The low levels of He₂H₈¹¹⁺ as an octagonal bipyramid

Nuclei 1–8 (charge 1) are at height z = 0, 1.3 from the z axis, at azimuths 0°, 45°, …, 315°; nucleus 9 (charge 2) is at (0,0,1); nucleus 10 (charge 2) is at (0,0,−1). They are held fixed. An electron in ℝ³, at distances r₁, …, r₁₀ from them, has H = −½Δ − 1/r₁ − … − 1/r₈ − 2/r₉ − 2/r₁₀ in atomic units. Which levels lie below −4.805, and in what order?

Bounds are rounded outwards (lower ones down, upper ones up). Gaps come from the printed bounds.

The point group D₈h makes the sites within {1–8} and {9,10} equivalent. Its 14 symmetry sectors are named here by a function that belongs to each, about the centroid, (s) being the invariant one and φ the azimuth; (x,y), (xy), (xz), (xyz), (cos 3φ) and (z cos 3φ) are 2-fold. The second level of (s) is called 2(s). One s orbital on each of the 10 sites spans 2×(s), (x,y), (z), (xy), (cos 3φ) and (cos 4φ), and the 30 p orbitals span 2×(s), 3×(x,y), 2×(z), 2×(xy), 2×(xz), (xyz), 2×(cos 3φ), (z cos 3φ), (cos 4φ), (sin 4φ), (z cos 4φ) and (sin 8φ).

The table gives the distances Rᵢⱼ and, from their unrounded values, the potential of the other charges Zⱼ and ⟨H⟩ (rounded up) in each nucleus's own 1s orbital.
site | to 1–8 | to 9,10 | Σ Zⱼ/Rᵢⱼ | 1s energy
1 | 0.995 (×2), 1.84 (×2), 2.40 (×2), 2.6 | 1.64 (×2) | 6.75 | −6.35
9 | 1.64 (×8) | 2 | 5.88 | −7.84

By Birman–Schwinger, the levels below −(3.1)²/2 are as many as the eigenvalues above 3.1 of Σ ZᵢPᵢₙ/n, where Zᵢ is site i's charge and Pᵢₙ projects on its shell n of Sturmians (hydrogen orbitals with exponent 3.1) in the inner product of −½Δ + 4.805. Past shell N, replacing 1/n by 0 can only lower that count, and by 1/(N+1) only raise it. The larger count is finite once 12/(N+1) < 3.1, from N = 3 on. Interval arithmetic gives these numbers of levels in each sector, and of states in all:
N | (s) | (x,y) | (z) | (xy) | (xz) | others | states | time
2 | ≥0 | ≥0 | ≥0 | ≥0 | ≥0 | ≥0 | ≥0 | 10 ms
3 | 1–9 | 0–7 | 0–6 | 0–4 | 0–3 | 0–12 | 1–62 | 40 ms
4 | 1–4 | 1–2 | 1–2 | 0–1 | 0–1 | 0–2 | 4–17 | 60 ms
6 | 3 | 1 | 1 | 1 | 1 | 0 | 10 | 80 ms
So exactly 10 states, not counting spin, lie below −4.805.

Moving the exponent from 3.1 until a count changes encloses each level E.
level | N=4 (0.1 s) | N=8 (0.2 s) | N=16 (4.5 s) | functions | last gap/(−E)
1(s) | [−9.05, −7.91] | [−8.753, −8.695] | [−8.7338, −8.7261] | 616 | 0.09%
2(s) | [−7.47, −4.16] | [−6.53, −6.35] | [−6.459, −6.434] | 616 | 0.4%
3(s) | [−5.78, −3.79] | [−5.389, −5.352] | [−5.3789, −5.3756] | 616 | 0.06%
1(x,y) | [−7.42, −5.82] | [−7.177, −7.141] | [−7.1664, −7.1628] | 1010 | 0.05%
1(z) | [−8.47, −6.02] | [−7.72, −7.55] | [−7.661, −7.638] | 544 | 0.3%
1(xy) | [−6.33, −3.79] | [−5.821, −5.754] | [−5.8040, −5.7984] | 1000 | 0.1%
1(xz) | [−5.45, −3.36] | [−5.166, −5.148] | [−5.16181, −5.16097] | 874 | 0.02%
Of 18 pairs of levels in different sectors, these columns order 7, 18 and 18. N = 16 proves 1(s) < 1(z) < 1(x,y) < 2(s) < 1(xy) < 3(s) < 1(xz).

The first excitation, to 1(z), costs between 1.06 and 1.10.

With all lengths times 2, N = 16 gives 1(s) in [−5.057, −4.986], 1(z) in [−5.002, −4.916], 1(x,y) in [−4.1676, −4.1612], 2(s) in [−4.330, −4.298], 1(xy) in [−3.763, −3.751], 3(s) in [−3.618, −3.602] and 1(xz) in [−3.3851, −3.3835]. So on the way 1(x,y) crosses 2(s).